Free energy of a mixed-spin Heisenberg cluster of five sites

Quantum spins a, c of size 1/2 and b, d, e of size 5/2 have H = ΣJ S·S′ = a·b + c·d + c·e + 2 (b·d + b·e + d·e). With ħ and Boltzmann's constant 1, bound F = −T ln Z at T = 15.

Bounds are rounded outwards (lower ones down, upper ones up), and the gaps between them come from the printed numbers.

There are 2² × 6³ = 864 states. With X = S(S + 1) = 3/4 and 35/4, the means mₙ of Hⁿ over them are m₁ = 0, m₂ = ΣJ²XX′/3 = (3×(3/4)×(35/4) + 3×4×(35/4)²)/3 = 5005/16 and, with two triangles, bde and cde, m₃ = (2/3)ΣΠ(JX) − ΣJ³XX′/6 = (2/3)(42875/8 + 3675/32) − (29715/16)/6 = 320635/96. Exact integer traces give the next ones as 183773555/768, 13174599935/2304.

Adding angular momenta, a·b ≥ −7/4, 2 (b·d + b·e + d·e) ≥ −51/2 and c·(d + e) ≥ −3, so H ≥ −121/4. Parallel spins give the ceiling 165/4.

Z/864 is the mean over the spectrum of φ(x) = exp(−(1/15)x), whose derivatives alternate in sign. A Gauss, Radau or Lobatto rule replaces the spectrum by a few weighted nodes with the same first K moments. It fixes none, one or both of those two ends as nodes, and the others are the roots of an orthogonal polynomial. By Hermite's remainder it overestimates Z if it has a node at −121/4, and otherwise underestimates it.
K = 2: Radau gives (455/1786) φ(−121/4) + 0.7452 φ(455/44) ≈ 1.9141 + 0.3740, so F ≥ −113.840.
   Radau gives (495/586) φ(−91/12) + (91/586) φ(165/4) ≈ 1.40045 + 0.00993, so F ≤ −106.581.
K = 3: Lobatto gives 0.146166 φ(−121/4) + 0.7486 φ(0.1080) + 0.1052 φ(165/4) ≈ 1.09818 + 0.74323 + 0.00673, so F ≥ −110.637.
   Gauss, from the roots of 6864x² − 73288x − 2147145, gives 0.644484 φ(−13.1361) + 0.35552 φ(23.813) ≈ 1.54718 + 0.07268, so F ≤ −108.658.
K = 4: Radau, from the roots of x² − 21.733x − 198.49, gives 0.083206 φ(−121/4) + 0.6676 φ(−6.926) + 0.2492 φ(28.66) ≈ 0.6251 + 1.0594 + 0.0369, so F ≥ −109.571.
   Radau, from the roots of x² + 4.03147x − 201.272, gives 0.497240 φ(−16.3453) + 0.435833 φ(12.3138) + 0.06693 φ(165/4) ≈ 1.47846 + 0.19178 + 0.00428, so F ≤ −109.156.
K = 5: Lobatto, from the roots of x² − 5.65250x − 200.226, gives 0.04851 φ(−121/4) + 0.56372 φ(−11.603) + 0.33288 φ(17.256) + 0.05489 φ(165/4) ≈ 0.3645 + 1.2218 + 0.1054 + 0.0035, so F ≥ −109.341.
   Gauss, from the roots of x³ − 20.02771x² − 551.1192x + 2924.969, gives 0.3900506 φ(−18.44604) + 0.4610203 φ(4.694235) + 0.1489291 φ(33.77951) ≈ 1.334 + 0.337 + 0.016, so F ≤ −109.267.
K = 6: Radau, from the roots of x³ − 31.383x² − 304.33x + 5179.0, gives 0.03090 φ(−121/4) + 0.47884 φ(−14.455) + 0.3759 φ(9.996) + 0.1144 φ(35.84) ≈ 0.2322 + 1.2552 + 0.1930 + 0.0105, so F ≥ −109.303.
   Radau, from the roots of x³ − 1.1716x² − 475.10x − 870.23, gives 0.29539 φ(−20.208) + 0.4462 φ(−1.854) + 0.2143 φ(23.23) + 0.04407 φ(165/4) ≈ 1.1363 + 0.5049 + 0.0455 + 0.0028, so F ≤ −109.290.

Twenty traces took 0.2 s. Gaps are relative to −T ln 864 − F, which is 7.87 at the last row's midpoint.
K | F ≥ | F ≤ | gap
6 | −109.303 | −109.290 | 0.17%
7 | −109.2958 | −109.2941 | 0.022%
8 | −109.29494 | −109.29473 | 0.0027%
9 | −109.294832 | −109.294808 | 0.00030%
10 | −109.2948190 | −109.2948164 | 3.3×10⁻⁵%
For the lower bound at K = 6, the bond-by-bond floor −231/4 gives −109.322, and the floor −28.41 from a certified diagonalization gives −109.302.

The susceptibility has χT = tr M²e^(−H/T)/Z, with M = ΣSᶻ. The same rules bound that trace, on the spectrum weighted by M², and it is divided by the opposite bound on Z. The mean of M² over all states is ΣX/3 = 37/4, that of M²H is (2/9)ΣJXX′ = 2555/24, and higher powers of H give 785435/192, 21904855/192. With K = 12:
T | F ≥ | F ≤ | χT ≥ | χT ≤
60 | −408.139 | −408.138 | 7.650 | 7.651
30 | −207.403 | −207.402 | 6.398 | 6.399
15 | −109.295 | −109.294 | 4.731 | 4.732
15/2 | −62.800 | −62.799 | 3.130 | 3.131
15/4 | −41.772 | −41.763 | 1.91 | 1.94